7 + 1 + 4 unequal charges on the sphere S² with the long-range repulsion −r

12 classical particles lie on the unit sphere in ℝ³: 7 of kind A with charge q = 1, 1 of kind B with charge q = 2 and 4 of kind C with charge q = 10. A pair at chord distance r has the energy qq′ times −r. Enclose the lowest total energy E₀.

Bounds are rounded outwards (lower ones down, upper ones up). Unless stated otherwise, gaps come from the printed bounds.

With t = x·y = 1 − r²/2, two unit charges have f(t) = −(2 − 2t)^(1/2). The zonal polynomials of S² are P₁ = t, P₂ = (3t² − 1)/2, P₃ = (5t³ − 3t)/2, P₄ = (35t⁴ − 30t² + 3)/8, … By the addition theorem, Σ_ij z_i z_j P_k(t_ij) ≥ 0 for any weights z.

First take z = q. Then any h = Σ c_k P_k ≤ f with c₁, c₂, … ≥ 0 gives E₀ ≥ [2401c₀ − 411h(1)]/2, as Σq = 49 and Σq² = 411. That is the Delsarte–Yudin problem for M = 2401/411 ≈ 5.842 equal particles. If their low multipoles vanished, a particle's partners would have Σ t^j = M⟨t^j⟩ − 1, with the uniform average ⟨t^j⟩, that is −1, 0.9473, −1, … The best h of degree m touches f at the nodes t of their Gauss or Radau rule, with weights w, and proves 205.5 Σ w f. The table uses the unrounded t and w.
m | t (w) | f(t) | lower bound
1 | −0.207 (4.84) | −1.553 | −1545.7
2 | −1 (0.95), −0.014 (3.9) | −2.000, −1.424 | −1528.83

A single h touches f at the same t for all pairs, whatever their charges. Instead give pairs of the kinds a and b their own h_ab = c_ab + Σ G_k[a, b] P_k ≤ f. If the matrices G_k are positive semidefinite, each multipole term T_k = ½ Σ_ij q_i q_j G_k[a_i, a_j] P_k(t_ij) is nonnegative, and E is a constant plus Σ_pairs qq′(f − h_ab) + Σ T_k. A certificate of degree 3, checked in interval arithmetic, is
h_AA = −1.35881 + 0.7931 P₁ + 0.1816 P₂ + 0.1039 P₃
h_AB = −1.35576 + 0.7913 P₁ + 0.1785 P₂ + 0.0942 P₃
h_AC = −1.35604 + 0.7427 P₁ + 0.1181 P₂ + 0.0198 P₃
h_BC = −1.35702 + 0.7411 P₁ + 0.1161 P₂ + 0.018 P₃
h_CC = −1.37741 + 0.6957 P₁ + 0.0769 P₂ + 0.0038 P₃
The lone B has no pair of its own, and G_k[B, B] = 0.7896, 0.1757, 0.0855. The G_k pass an exact positivity test, with determinants 9.2×10⁻⁹, 4.3×10⁻⁹, 1.8×10⁻¹¹. The constant is qq′c_ab for each pair, less ½q² Σ_k G_k[a, a] for each particle:
E₀ ≥ 21 × (−1.35881) + 14 × (−1.35576) + 280 × (−1.35604) + 80 × (−1.35702) + 600 × (−1.37741) − 3.5 × 1.0786 − 2 × 1.0508 − 200 × 0.7764 = −1523.37115.

Semidefinite programs give the best certificates. The middle columns are the dual optimum's nearest shell with at least 0.05 partners, as t (partners), and are uncertified.
degree | A around A | A around B | A around C | B around C | C around C | lower bound | seconds
1 | 0.145 (6) | 0.128 (7) | −0.059 (7) | −0.08 (1) | −0.312 (3) | −1543.1 | 0.1
2 | 0.53 (6) | 0.508 (7) | 0.216 (4.95) | 0.183 (0.72) | −0.24 (2.81) | −1525.45 | 0.2
3 | 0.795 (4.79) | 0.774 (3.72) | 0.19 (4.95) | 0.185 (0.77) | −0.209 (2.66) | −1523.27 | 0.2
4 | 0.809 (4.08) | 0.77 (3.96) | 0.231 (4.74) | 0.205 (0.72) | −0.222 (2.72) | −1523.058 | 0.2
5 | 0.852 (3.9) | 0.822 (3.27) | 0.243 (4.35) | 0.211 (0.72) | −0.211 (2.66) | −1522.645 | 0.2
9 | 0.901 (2.94) | 0.845 (2.38) | 0.272 (3.58) | 0.226 (0.75) | −0.207 (2.66) | −1522.413 | 0.5
16 | 0.9 (2.89) | 0.852 (2.4) | 0.283 (3.38) | 0.22 (0.75) | −0.207 (2.66) | −1522.405 | 0.9

The best of 800 numerical descents (point group Cs) has its nearest pairs in these ranges (up to four in a row).
pairs | t (partners) | energy of all such pairs
A around A | 0.92 to 0.84 (1.43), 0.61 (0.57), 0.48 (0.29), 0.09 (0.57) | −26.59122
A around B | 0.87 (1), 0.45 (1), −0.02 (1), −0.38 to −0.41 (4) | −19.36354
A around C | 0.41 to 0.33 (4), 0.02 to −0.03 (0.75), −0.2 (0.25), −0.5 (0.25) | −389.74586
B around C | 0.32 (0.25), 0.25 (0.5), −1 (0.25) | −112.36617
C around C | −0.24 to −0.27 (2.5), −0.65 (0.5) | −974.03215
So −1522.405 ≤ E₀ ≤ −1522.098. Relative to the correlation energy (the 195.4 saved over random positions), the gap is 3.4% with a single h of degree 2, and with matrices 11% at degree 1, 1.7% at 2, 0.60% at 3, 0.49% at 4, 0.28% at 5, 0.16% at 9 and 0.16% at 16.

From unrounded values, the last gap comes from f − h on CC pairs (31%), f − h on AC pairs (25%), T₅ (10%), T₆ (9%) and other terms, each no larger (25% in all). In the degree-16 certificate, the top eigenvectors of G₁, G₂, …, times the charges, weight a C 9.29, 6.32, 1.88, −1.34, −2.32, −0.87 times as much as an A, against the charge ratio 10.